21 free fermions in a floor plan of six rectangles

A · B ·
C D E F

The lettered columns are 1, 1, 3 and 1 wide, and the rows, from the top, 2 and 1 high. Spinless fermions fill the lowest 21 levels λₙ of the continuum −∇² in their union, which has hard walls. Bound each level and the total energy. Which level is sin πx sin πy?

Bounds are rounded outwards (lower ones down, upper ones up). Gaps and percentages come from the printed bounds.

With area 14, the Li–Yau bound on the sum is 2π×21²/14 ≥ 197.9. Cutting the region into rectangles, and freeing each side that isn't entirely wall, lowers every level. A rectangle's levels are π² times the sum of (half-waves/length)² along x and y:

piece | size | hard on | levels/π²
A | 1×2 | left, right, top | 1 + (1/4)² = 17/16; 1 + (3/4)² = 25/16; too high: 1 + (5/4)² = 41/16
B | 3×2 | left, right, top | (1/3)² + (1/4)² = 25/144; (2/3)² + (1/4)² = 73/144; (1/3)² + (3/4)² = 97/144; (2/3)² + (3/4)² = 145/144; 1 + (1/4)² = 17/16; 1 + (3/4)² = 25/16; (1/3)² + (5/4)² = 241/144; (4/3)² + (1/4)² = 265/144; (2/3)² + (5/4)² = 289/144; (4/3)² + (3/4)² = 337/144; too high: 1 + (5/4)² = 41/16
CDEF | 6×1 | left, right, bottom | (1/6)² + (1/2)² = 5/18; (1/3)² + (1/2)² = 13/36; (1/2)² + (1/2)² = 1/2; (2/3)² + (1/2)² = 25/36; (5/6)² + (1/2)² = 17/18; 1 + (1/2)² = 5/4; (7/6)² + (1/2)² = 29/18; (4/3)² + (1/2)² = 73/36; (1/6)² + (3/2)² = 41/18; too high: (1/3)² + (3/2)² = 85/36

Hard partitions raise every level:

piece | size | levels/π²
AC | 1×3 | 1 + (1/3)² = 10/9; 1 + (2/3)² = 13/9; 1 + 1 = 2; 1 + (4/3)² = 25/9; too high: 1 + (5/3)² = 34/9
BE | 3×3 | (1/3)² + (1/3)² = 2/9; (1/3)² + (2/3)² = 5/9; (2/3)² + (1/3)² = 5/9; (2/3)² + (2/3)² = 8/9; (1/3)² + 1 = 10/9; 1 + (1/3)² = 10/9; (2/3)² + 1 = 13/9; 1 + (2/3)² = 13/9; (1/3)² + (4/3)² = 17/9; (4/3)² + (1/3)² = 17/9; 1 + 1 = 2; (2/3)² + (4/3)² = 20/9; (4/3)² + (2/3)² = 20/9; 1 + (4/3)² = 25/9; (4/3)² + 1 = 25/9; too high: (1/3)² + (5/3)² = 26/9
D, F | 1×1 | 1 + 1 = 2; too high: 1 + 2² = 5

Crouzeix–Raviart levels μₙ on triangles of diameter at most h give 1/λₙ ≤ 1/μₙ + (0.1893h)² (Liu). This proves λ₂₇ ≥ 32.3, which lets the Lehmann–Goerisch method turn 26 piecewise polynomial Ritz functions into lower bounds. Level by level, there are four lower bounds and two upper ones:

n | ≥ cut | ≥ enclosing 6×3 box | ≥ Liu | ≥ Lehmann | ≤ Ritz | ≤ partitioned
1 | 1.71 | 1.37 | 2.14 | 2.1498 | 2.1499 | 2.20
2 | 2.74 | 2.19 | 5.21 | 5.2543 | 5.2544 | 5.49
3 | 3.56 | 3.56 | 5.32 | 5.3522 | 5.3523 | 5.49
4 | 4.93 | 4.66 | 8.05 | 8.1389 | 8.1390 | 8.78
5 | 5.00 | 5.48 | 9.05 | 9.1962 | 9.1964 | 10.97
6 | 6.64 | 5.48 | 9.77 | 9.9106 | 9.9107 | 10.97
7 | 6.85 | 6.85 | 10.86 | 10.9544 | 10.9545 | 10.97
8 | 9.32 | 7.95 | 11.78 | 11.9211 | 11.9212 | 14.26
9 | 9.93 | 8.77 | 12.40 | 12.5536 | 12.5538 | 14.26
10 | 10.48 | 10.14 | 12.78 | 12.9692 | 12.9693 | 14.26
11 | 10.48 | 10.96 | 14.78 | 14.9829 | 14.9830 | 18.65
12 | 12.33 | 10.96 | 15.39 | 15.6039 | 15.6041 | 18.65
13 | 15.42 | 11.24 | 17.33 | 17.6205 | 17.6208 | 19.74
14 | 15.42 | 12.33 | 18.35 | 18.6422 | 18.6426 | 19.74
15 | 15.90 | 14.25 | 18.57 | 18.8869 | 18.8874 | 19.74
16 | 16.51 | 14.25 | 19.42 | 19.7390 | 19.7394 | 19.74
17 | 18.16 | 14.53 | 20.61 | 21.0023 | 21.0030 | 21.94
18 | 19.80 | 16.72 | 21.38 | 21.7899 | 21.7910 | 21.94
19 | 20.01 | 17.82 | 23.46 | 23.9735 | 23.9751 | 27.42
20 | 22.48 | 17.82 | 25.48 | 26.0167 | 26.0206 | 27.42
21 | 23.09 | 18.64 | 26.04 | 26.7450 | 26.7478 | 27.42

Below, bracketing sums the cut and partitioned columns, and the finer Liu row and the last row sum theirs. The other rows are separate runs. Rows with a polynomial degree use Lehmann–Goerisch and Ritz, on meshes that are plain or graded towards the re-entrant corners. Liu's totals are compared with the last upper bound.

method | size | total ≥ | total ≤ | gap/upper | time
bracketing | 3 and 4 pieces | 250 | 341 | 27% | –
Liu, h = 0.50 | 408 edges | 249.1 | – | 21% | 50 ms
Liu, h = 0.13 | 6816 edges | 308.1 | – | 1.7% | 1.0 s
degree 2 | 121 functions | no bound, as Ritz value 26 is 37.16 | 341.2 | – | 7 ms
degree 3 | 289 functions | 294 | 316 | 7.0% | 30 ms
degree 3, graded | 649 functions | 299 | 315 | 5.1% | 60 ms
degree 5, graded | 2881 functions | 313.403 | 313.417 | 0.0045% | 0.3 s

The function sin πx sin πy vanishes on every grid line, so 2π² = 19.739… is an exact level. Only the enclosure of λ₁₆ contains it, so it is that level, and simple. It has 14 nodal domains, where Courant's theorem allows 16.